Diffusion coefficient of a generalized exclusion process with up to 2 particles a site

Each site of an infinite chain holds 0 to 2 particles. Strings of adjacent sites change at these rates:
10 ⇌ 01: 3 both ways
11 ⇌ 02: 3 both ways
20 ⇌ 11: 3 both ways
21 ⇌ 12: 1 both ways
In equilibrium the sites are independent, and 0, 1, 2 have probabilities 1/3, 1/3, 1/3. Particles are conserved, so there is no gap: if nothing else is conserved, hydrodynamics predicts that a wave of small wave number k relaxes at the rate Dk². Bound the Green–Kubo coefficient D.

Bounds are rounded outwards (lower ones down, upper ones up). Percentages come from the printed bounds, and the one after “at least” is rounded down.

The density is 1, and the particle number's variance per site is χ = 2/3. By the Varadhan–Spohn formula, Dχ is the infimum of ΣPc(d + δG)². The sum is over the forward moves, of probability P, rate c and particle displacement d, and δG is the change in any weighted count G of local patterns. G = 0 gives Dχ ≤ (1/9)(3) + (1/9)(3) + (1/9)(3) + (1/9) = 10/9, so D ≤ 5/3.

Upper bounds. Let N count a pattern, with * for any site. Scaling one count optimally removes b²/A, where b = ΣPc·d·δG and A = ΣPc·δG². For G = N(12) − N(21), the flux Pc splits by (d, δG) as (1, −1): 8/27, (1, 0): 40/81, (1, 1): 22/81, (1, 2): 4/81. The distinct gains from a pattern of up to 3 sites that contains no 0, alone or less its mirror image:
G | b | A | D ≤
N(12) | 1/27 | 35/81 | 1.662
N(112) | 1/81 | 269/729 | 1.667
N(122) | 1/81 | 125/729 | 1.666
N(12) − N(21) | 2/27 | 62/81 | 1.656
N(112) − N(211) | 2/81 | 326/729 | 1.665
N(122) − N(221) | 2/81 | 218/729 | 1.664

Lower bounds. Take other reversible rates a, of either sign, on the same moves, such that forward minus backward rates in a window equal h(window less its last site) − h(window less its first). Then ΣPa·δG = 0 for every G, and Cauchy–Schwarz gives Dχ ≥ (ΣPad)²/Σ(Pa²/c).
With each rule padded to 2 sites, take a = 3 for 10→01, 4 for 11→02, 4 for 20→11, 1 for 21→12. Then h = 3[1] + 4[2], where brackets test a pattern. So Dχ ≥ (4/3)²/(44/27), and D ≥ 18/11.
With each rule padded to 4 sites, take a = 9 for 0100→0010, 10 for 0101→0011, 8 for 0102→0012, 10 for 1100→1010, 11 for 1101→1011, 9 for 1102→1012, 8 for 2100→2010, 9 for 2101→2011, 7 for 2102→2012, 10 for 0110→0020, 11 for 0111→0021, 11 for 0112→0022, 9 for 1110→1020, 10 for 1111→1021, 10 for 1112→1022, 9 for 2110→2020, 10 for 2111→2021, 10 for 2112→2022, 10 for 0200→0110, 9 for 0201→0111, 9 for 0202→0112, 11 for 1200→1110, 10 for 1201→1111, 10 for 1202→1112, 11 for 2200→2110, 10 for 2201→2111, 10 for 2202→2112, 3 for 0210→0120, 3 for 0211→0121, 3 for 0212→0122, 3 for 1210→1120, 3 for 1211→1121, 3 for 1212→1122, 3 for 2210→2120, 3 for 2211→2121, 3 for 2212→2122. Then h = 9[*1*] + [*11] − [*12] + 10[*2*] + [*21] + [*22] − [1*1] + [1*2] + [11*] − 2[111] − 2[112] + [12*] − 2[122] + [2*1] + [2*2] − [21*] − 2[211] + [22*] − 2[221] − 2[222]. So Dχ ≥ (32/9)²/(2792/243), and D ≥ 576/349.

Optimizing over all patterns, or all such rates, within a window:
sites | independent choices of a | D ≥ | D ≤ | seconds
2 | 2 | 1.636 | 1.65592 | <0.01
3 | 2 | 1.636 | 1.65536 | 0.01
4 | 8 | 1.6534 | 1.65527 | 0.1
5 | 16 | 1.6537 | 1.65525 | 0.7
6 | 54 | 1.65501 | – | 0.6

So 1.65501 ≤ D ≤ 1.65525, a width of 0.014% of the upper bound. The uncorrelated estimate G = 0 is too high by at least 0.68%. With the same rates at other densities (a on 5 sites, G on 4):
density | bound from G = 0 | D ≥ | D ≤
11/91 | 2.526 | 2.523 | 2.524
5/13 | 2.091 | 2.082 | 2.084
21/13 | 1.364 | 1.357 | 1.358
171/91 | 1.170 | 1.167 | 1.168